Delsarte–Yudin and Cohn–Woo three-point bounds for 22 particles on the sphere S⁶ with the logarithmic repulsion −ln r

N = 22 classical particles lie on the unit sphere in ℝ⁷, and r is the chord between two. The energy E sums −ln r over all 231 pairs, and E₀ is its minimum.

Bounds are rounded outwards (lower ones down, upper ones up). The percentages that pairs and triples leave or close come from the printed bounds, and shares of the slack are rounded so that they add up.

With t = x·y = 1 − r²/2, a pair has f(t) = −½ ln(2 − 2t). The zonal polynomials of S⁶ are P₁ = t, P₂ = (7t² − 1)/6, P₃ = (3t³ − t)/2, P₄ = (33t⁴ − 18t² + 1)/16, … By the addition theorem, each structure factor S_k = 1 + (1/11) Σ_pairs P_k(t) is a sum of squares. For h = Σ c_k P_k,
E = 242 c₀ − 11 h(1) + Σ_pairs (f − h) + 11 Σ_(k≥1) c_k S_k,
so E₀ ≥ 242 c₀ − 11 h(1) if h ≤ f and c₁, c₂, … ≥ 0.

Where should h touch f? The uniform moments are ⟨t^j⟩ = 0, 1/7, 0, 1/21, … If S₁ to S_m vanished, a particle's 21 partners would have Σ t^j = 22⟨t^j⟩ − 1 = −1, 15/7, −1, 1/21, … up to j = m. Rule m, the Gauss or Radau quadrature for these sums, puts w partners at each root t of a polynomial. As f's derivatives are nonnegative, its Hermite interpolant there is an h ≤ f. Each has c_k ≥ 0, and proves E₀ ≥ 11 Σ w f. The last column is the rule's own 1 + Σ w P_(m+1)(t), which no real configuration can make negative. All entries are calculated from the unrounded t and w.
m | polynomial | t (w) | f(t) | lower bound | S_(m+1)
1 | 21t + 1 | −1/21 (21) | −0.3698 | −85.44 | −2.4
2 | (t + 1)(35t − 2) | −1 (2.08), 2/35 (18.92) | −0.6931, −0.3172 | −81.87 | −1.6
3 | 49t² + 21t − 4 | −4/7 (5.6), 1/7 (15.4) | −0.5726, −0.2695 | −80.924 | 1.1
At m = 4, the rule has a root outside (−1, 1). Rule 3 has S₅ = 2.0, S₆ = 0.73, S₇ = 0.51, S₈ = 1.2, S₉ = 1.2, and nothing negative up to k = 16, so by duality those degrees add nothing.

For an explicit h of degree 3, round the nodes to −0.6, −0.6, 0.1, 0.1 (doubled where h is tangent). Calculated unrounded and shown to 5 decimals, f's divided differences are
order 0: −0.58158, −0.58158, −0.29389, −0.29389
order 1: 0.3125, 0.41097, 0.55556
order 2: 0.14068, 0.20654
order 3: 0.0941
h = −0.58158 + 0.3125(t + 0.6) + 0.14068(t + 0.6)² + 0.0941(t + 0.6)²(t − 0.1)
= −0.34682 + 0.5039t + 0.24418t² + 0.0941t³
= −0.31194 + 0.53526 P₁ + 0.2093 P₂ + 0.06273 P₃.
Here f − h = (t + 0.6)²(t − 0.1)² f⁽⁴⁾(ξ)/24 ≥ 0, h(1) = 0.4954 and E₀ ≥ −80.94.

Could real particles follow rule 3? Call its shells A, B. The polynomials ℓ_a = Σ ℓ_ak P_k that are 1 on shell a and 0 on the others are 0.2 − 1.4 P₁, 0.8 + 1.4 P₁. Sums of their products would be uniform averages, so a pair in shell c, at t, would carry 22 Σ ℓ_ak ℓ_bk P_k(t)/n_k − ℓ_a(1)δ_bc − ℓ_b(1)δ_ac triangles with the other sides a and b, where n_k = 1, 7 counts harmonics. The table uses the unrounded t and ℓ.
ab on c | Gram determinant | count
AA on A | −0.353 | −0.24
AB on A | 0.42 | 4.84
BB on A | 0.609 | 10.56
AA on B | 0.42 | 1.76
AB on B | 0.609 | 3.84
BB on B | 0.945 | 10.56
The count is negative for AA on A. About one particle, each of its B partners would see others at azimuthal cosines −0.604 (×3.84), 0.125 (×10.56), so (from the unrounded values) their structure factors on S⁵ would start 0, 0, 0.28, 1.26, 1.87, 0.61.

For three distinct particles x, y, z let u = x·y, v = x·z, p = y·z − uv and q = (1 − u²)(1 − v²). The zonal polynomials of the azimuths about x become Q₀ = 1, Q₁ = p, Q₂ = (6p² − q)/5, Q₃ = (8p³ − 3pq)/5, Q₄ = (80p⁴ − 48p²q + 3q²)/35, Q₅ = (24p⁵ − 20p³q + 3pq²)/7, … Averaged over triples, M_k[i, j] = 20⟨u^i v^j Q_k⟩ + ⟨u^(i+j) (1 − u²)^k⟩ is positive semidefinite, by the same addition theorem, and the Gram determinant requires q ≥ p². A semidefinite program adds this up to total degree D, and interval arithmetic verifies its bound.
D | moments | nearest shells t (w) with w > 0.06, uncertified | lower bound | seconds
6 | 22 | −1 (0.1), −0.57 (5.4), −0.06 (1), 0.15 (14.5) | −80.906 | 0.1
8 | 40 | −0.62 (4.4), −0.19 (1.9), 0.12 (11.9), 0.27 (2.8) | −80.8540 | 0.1
10 | 66 | −0.65 (3), −0.52 (1.8), 0.003 (7.1), 0.2 (9.1) | −80.8498 | 0.2
12 | 101 | −0.71 (1.2), −0.57 (3.4), −0.12 (2.2), 0.08 (7.4), 0.22 (6.7) | −80.8439 | 1.9
14 | 146 | …, −0.62 (3.5), −0.4 (1.1), −0.04 (4.6), 0.16 (9.4), 0.27 (2.1) | −80.8421 | 5.8
16 | 203 | …, −0.47 (1.7), −0.09 (2.3), 0.08 (6.6), 0.21 (7.1), 0.35 (0.2) | −80.8405 | 26

The best of 1000 numerical descents has, numerically, 5 kinds of site (12 + 4 + 2 + 2 + 2), with t from −0.809 to 0.325. Its verified energy gives −80.8405 ≤ E₀ ≤ −80.7818. Random positions average −69.64, so the correlation energy (the amount that the upper bound saves) is 11.14. Pairs alone leave 1.3% of the correlation energy. Triples close 12.7% of that at D = 6, 49.2% at D = 8, 52.2% at D = 10, 56.3% at D = 12, 57.6% at D = 14 and 58.7% at D = 16, leaving 0.53%.

At D = 8 the gain over pairs (uncertified) falls to 64% without M₀, 25% without M₁ and 53% without M₂. It stays above 95% without any one of q ≥ p², M₃ and M₄. At D = 16, S₁ to S₅ are 0, 0.0012, 0.0040, 1.3, 1.7 in the relaxed optimum (where 0 means under 10⁻⁴) and 0, 0.0028, 0.053, 1.3, 1.7 in the trial. On the trial, the certificate's slack comes from penalized triangles (42%), M₃ (24%), M₂ (18%), M₁ (8%), M₄ (6%) and smaller terms (2%). No pair's slack can exceed the gap, so interval bounds on it show that a ground state has every r ≥ 0.22.